The vorticity at which a superconducting ring nucleates in a non-uniform field

The linearized Ginzburg–Landau operator H = (−i∇ − A)² − 6r² acts on the continuum ring 2/3 < r < 1, with ψ = 0 at r = 2/3 and ∂ψ/∂r = −2ψ at r = 1. The field is B = −4 + 8r², in the hole too, so A_φ = −2r + 2r³. Which angular factor e^(imφ) has the lowest level E, and what is E?

Bounds are rounded outwards (lower ones down, upper ones up). Gaps come from the printed numbers.

The enclosed flux is Φ = −2r² + 2r⁴ quanta, and sector m has the potential (m − Φ)²/r² − 6r². Since −0.5 ≤ Φ ≤ 0, any m < −1 or m > 0 has a higher potential everywhere than the nearer of those two, and can't be lowest. Put r = 2/3 + (1/3)x and call the radial function f(x). For f > 0 obeying the boundary conditions, a sector's lowest level lies within the range of Hf/f (Barta). When its numerator and denominator are expanded in x^j(1 − x)^(n − j), with n the larger degree, Hf/f is a weighted mean of the ratios of their coefficients. Numerical solutions suggest separating the sectors at 25.7.

m = 0: Hf = [−(13122 + 6561x)f″ − 6561f′ − (3088 + 5912x + 4044x² + 802x³ − 400x⁴ − 264x⁵ − 56x⁶ − 4x⁷)f]/(1458 + 729x), with f′(1) = −(2/3)f(1).
  f = x(48 − 12x − 20x² + 3x³ + 2x⁴), f′ = 48 − 24x − 60x² + 12x³ + 10x⁴,
  Hf/f = (1741344 + 461868x − 901216x² − 209042x³ + 85792x⁴ − 44x⁵ − 18974x⁶ − 6164x⁷ + 424x⁸ + 616x⁹ + 124x¹⁰ + 8x¹¹)/(69984 + 17496x − 37908x² − 10206x³ + 5103x⁴ + 1458x⁵).
The ratios are 1741344/69984 ≈ 24.88, 19616652/787320 ≈ 24.92, 99491384/3986172 ≈ 24.96, 299785834/11983302 ≈ 25.02, 596037360/23753007 ≈ 25.09, 820538388/32573907 ≈ 25.19, 797414490/31509567 ≈ 25.31, 546350670/21478527 ≈ 25.44, 258125292/10098837 ≈ 25.56, 79837164/3115017 ≈ 25.63, 14473566/566433 ≈ 25.55, 1154736/45927 ≈ 25.14, all below 25.7.

m = −1: Hf = [−(26244 + 26244x + 6561x²)f″ − (13122 + 6561x)f′ − (6095 + 16208x + 9140x² + 3056x³ − 322x⁴ − 928x⁵ − 376x⁶ − 64x⁷ − 4x⁸)f]/(2916 + 2916x + 729x²).
  f = x(76 − 19x − 33x² + 5x³ + 5x⁴ − x⁵), f′ = 76 − 38x − 99x² + 20x³ + 25x⁴ − 6x⁵,
  Hf/f = (5730364 + 4303383x − 2698416x² − 2244217x³ + 318568x⁴ + 280809x⁵ − 44454x⁶ − 37434x⁷ − 4014x⁸ + 4010x⁹ + 1140x¹⁰ − 36x¹¹ − 44x¹² − 4x¹³)/(221616 + 166212x − 96228x² − 95499x³ + 5103x⁴ + 15309x⁵ + 729x⁶ − 729x⁷).
The ratios are 5730364/221616 ≈ 25.86, 78798115/3047220 ≈ 25.86, 495910572/19184364 ≈ 25.85, 1890980589/73198161 ≈ 25.83, 4873418038/188779653 ≈ 25.82, 8962072569/347380893 ≈ 25.80, 12095471106/469024749 ≈ 25.79, 12125950506/470222496 ≈ 25.79, 9025749648/349847829 ≈ 25.80, 4923284733/190649538 ≈ 25.82, 1911241170/73908207 ≈ 25.86, 499412385/19282779 ≈ 25.90, 78587658/3031182 ≈ 25.93, 5609655/216513 ≈ 25.91, all above 25.7.

So the ground state has m = 0. Polynomials fitted to flatten Hf/f about the numerical energies, checked exactly, for it and for m = −1, which lies about 0.494 higher:
degree | E ≥ | E ≤ | m = −1 level ≥ | ≤ | E's gap/splitting | seconds
3 | 17 | 37 | 17 | 38 | 40 | 0.006
4 | 24.7 | 27.2 | 25.2 | 27.6 | 5.1 | 0.01
6 | 25.339 | 25.375 | 25.837 | 25.865 | 0.073 | 0.02
8 | 25.35660 | 25.35677 | 25.85044 | 25.85063 | 3.4e-4 | 0.02
11 | 25.35668396 | 25.35668411 | 25.85053347 | 25.85053368 | 3.0e-7 | 0.04

The candidate sectors' lowest levels are about 25.851 (m = −1) and 25.357 (m = 0).

The lowest sector as B is scaled:
factor | m | lower | upper
0.3 | 0 | 25.2252 | 25.2253
0.55 | 0 | 25.2559 | 25.2560
0.85 | 0 | 25.3166 | 25.3167
1 | 0 | 25.3566 | 25.3567
1.1 | 0 | 25.3869 | 25.3870